Two-sided Dirac bounds for a quark with scalar confinement

In the continuum in three dimensions (ħ = c = 1, unit mass), the radial Dirac equations are G′ + κG/r = (1 + S + E − V)F and F′ − κF/r = (1 + S − E + V)G, with V = −0.6e^(−r)/r and S = 0.05r. The less singular solution is taken at r = 0. Bound the lowest level above −1 for κ = −1, κ = −2 and κ = 1. Errors are relative to E.

Bounds are rounded outwards (lower ones down, upper ones up). Errors come from the printed numbers.

Eliminating F shows that Q = ∫[(G′ + κG/r)²/(1 + S + E − V) + (1 + S − E + V)G²] dr vanishes on an eigenfunction. Its denominator is positive for E > −1, as V ≤ S. Completing the square with any guess y(r) for −F/G gives Q ≥ ∫(1 + y²)(L − E)G² dr, where L = V + ((1 + S)(1 − y²) + y′ − 2κy/r)/(1 + y²). So E ≥ inf L. Since Q falls as E rises, any G with Q < 0 at a trial energy puts a level below it (Talman's minimax). Averages are taken in G². From a simple start, and with coefficients from convex optimization, each step adds the term that does best and can be rounded and proved in interval arithmetic, with near ties going to the shorter formula. A few of the others, picked by rank, are compared with it, using unrounded and uncertified optima. The tables give L at a few radii, the lower bound's error, and the time to round and prove it. Errors are measured from the middle of a validated node count's interval.

Take κ = −1.
1. With y = 1/3, L = V + (8(1 + S)/9 + 2/(3r))/(10/9) ≥ 1.106, tightest at r ≈ 3.6.
2. Adding r e^(−0.5r) removes 98% of the error. That gain would be 96% as large with r/(4 + r²) and 57% with r/(5 + r). With y = 1/3 − 0.0996r e^(−0.5r), y′ + 2y/r = 2/(3r) + 0.0498(r − 6)e^(−0.5r) and L ≥ 1.1635, tightest at r ≈ 1.1.
A node count gives 1.16463 < E < 1.16464.
step | L(0.3) | L(1) | L(2.1) | L(3.6) | L(6) | error | time
1 | 1.330 | 1.219 | 1.135 | 1.106 | 1.140 | 5.0% | 10 ms
2 | 1.1648 | 1.1636 | 1.1636 | 1.1644 | 1.1821 | 0.097% | 0.1 s
G = r e^(−0.65r) has ⟨V + S⟩ = −6333/687700 ≈ −0.009209 and ⟨0.65²/(2.1676 + S − V)⟩ ≈ 0.176752, whose sum is below 0.1676, so E ≤ 1.1676 (0.25%). G = r^0.89 e^(−0.599r) has ⟨V + S⟩ ≈ −0.021072 and ⟨(0.11/r + 0.599)²/(2.1666 + S − V)⟩ ≈ 0.187568, whose sum is below 0.1666, so E ≤ 1.1666 (0.17%). The Schrödinger equation gives about 1.1950, rest mass included, which these bounds exclude even without the node count.

Take κ = −2.
1. With y = 0.2, L = V + (0.96(1 + S) + 0.8/r)/1.04 ≥ 1.297, tightest at r ≈ 3.9.
2. Adding r e^(−0.5r) removes 86% of the error. That gain would be 94% as large with r/(4 + r²). With y = 0.31 − 0.194r e^(−0.5r), y′ + 4y/r = 1.24/r + 0.097(r − 10)e^(−0.5r) and L ≥ 1.3203, tightest at r ≈ 2.6 and 5.6.
3. Adding r/√(400 + r²) removes 90% of the error. That gain would be 95% as large with e^(−0.05r). With y = 0.1536 − 0.061r e^(−0.5r) + 0.4142r/√(400 + r²), y′ + 4y/r = 0.6144/r + 0.0305(r − 10)e^(−0.5r) + 1.6568(500 + r²)/(400 + r²)^(3/2) and L ≥ 1.32372, tightest at r ≈ 2.7 and 5.5.
A node count gives 1.324100 < E < 1.324101.
step | L(1) | L(2.8) | L(4.2) | L(5.9) | L(8) | error | time
1 | 1.518 | 1.314 | 1.298 | 1.325 | 1.388 | 2.0% | 20 ms
2 | 1.440 | 1.3209 | 1.3222 | 1.3205 | 1.3346 | 0.29% | 90 ms
3 | 1.33150 | 1.32374 | 1.32393 | 1.32377 | 1.32625 | 0.029% | 0.2 s
G = r² e^(−0.57r) has ⟨V + S⟩ ≈ 0.205527 and ⟨0.57²/(2.3324 + S − V)⟩ ≈ 0.126786, whose sum is below 0.3324, so E ≤ 1.3324 (0.63%). G = r² e^(−0.953√(r² + 36)) has ⟨V + S⟩ ≈ 0.2072775 and ⟨(0.953r/√(36 + r²))²/(2.32454 + S − V)⟩ ≈ 0.1172565, whose sum is below 0.32454, so E ≤ 1.32454 (0.033%).

Take κ = 1.
1. With y = −0.34, L = V + (0.8844(1 + S) + 0.68/r)/1.1156 ≥ 1.1, tightest at r ≈ 3.7.
2. Adding 1/(1 + r) removes 97% of the error. That gain would be 99% as large with r/(2 + r). With y = 0.4 − 2.44/(1 + r), y′ − 2y/r = −0.8/r + 2.44(2 + 3r)/(r(1 + r)²) and L ≥ 1.3187, tightest at r ≈ 4.5.
3. Adding r/(25 + r²) removes 77% of the error. That gain would be 88% as large with r e^(−0.2r). With y = 0.57 − 2.707/(1 + r) − 1.17r/(25 + r²), y′ − 2y/r = −1.14/r + 2.707(2 + 3r)/(r(1 + r)²) + 1.17(25 + 3r²)/(25 + r²)² and L ≥ 1.3234, tightest at r ≈ 1.7, 3.4 and 6.3.
A node count gives 1.32481 < E < 1.32482.
step | L(0.9) | L(2.4) | L(4) | L(5.8) | L(8) | error | time
1 | 1.23 | 1.12 | 1.10 | 1.13 | 1.19 | 17% | 10 ms
2 | 1.3390 | 1.3242 | 1.3193 | 1.3238 | 1.3522 | 0.46% | 70 ms
3 | 1.3407 | 1.3237 | 1.3236 | 1.3235 | 1.3248 | 0.11% | 0.4 s
G = r² e^(−0.59r) has ⟨V + S⟩ ≈ 0.196670 and ⟨(3/r − 0.59)²/(2.3307 + S − V)⟩ ≈ 0.134012, whose sum is below 0.3307, so E ≤ 1.3307 (0.44%). G = r² e^(−0.971√(r² + 36)) has ⟨V + S⟩ ≈ 0.204441 and ⟨(3/r − 0.971r/√(36 + r²))²/(2.3269 + S − V)⟩ ≈ 0.122453, whose sum is below 0.3269, so E ≤ 1.3269 (0.16%).

Without the node counts, the best bounds above put E(−2) − E(−1) between 0.1571 and 0.1611, and E(1) − E(−2) between −0.0012 and 0.0032, which leaves the sign of this spin–orbit splitting open.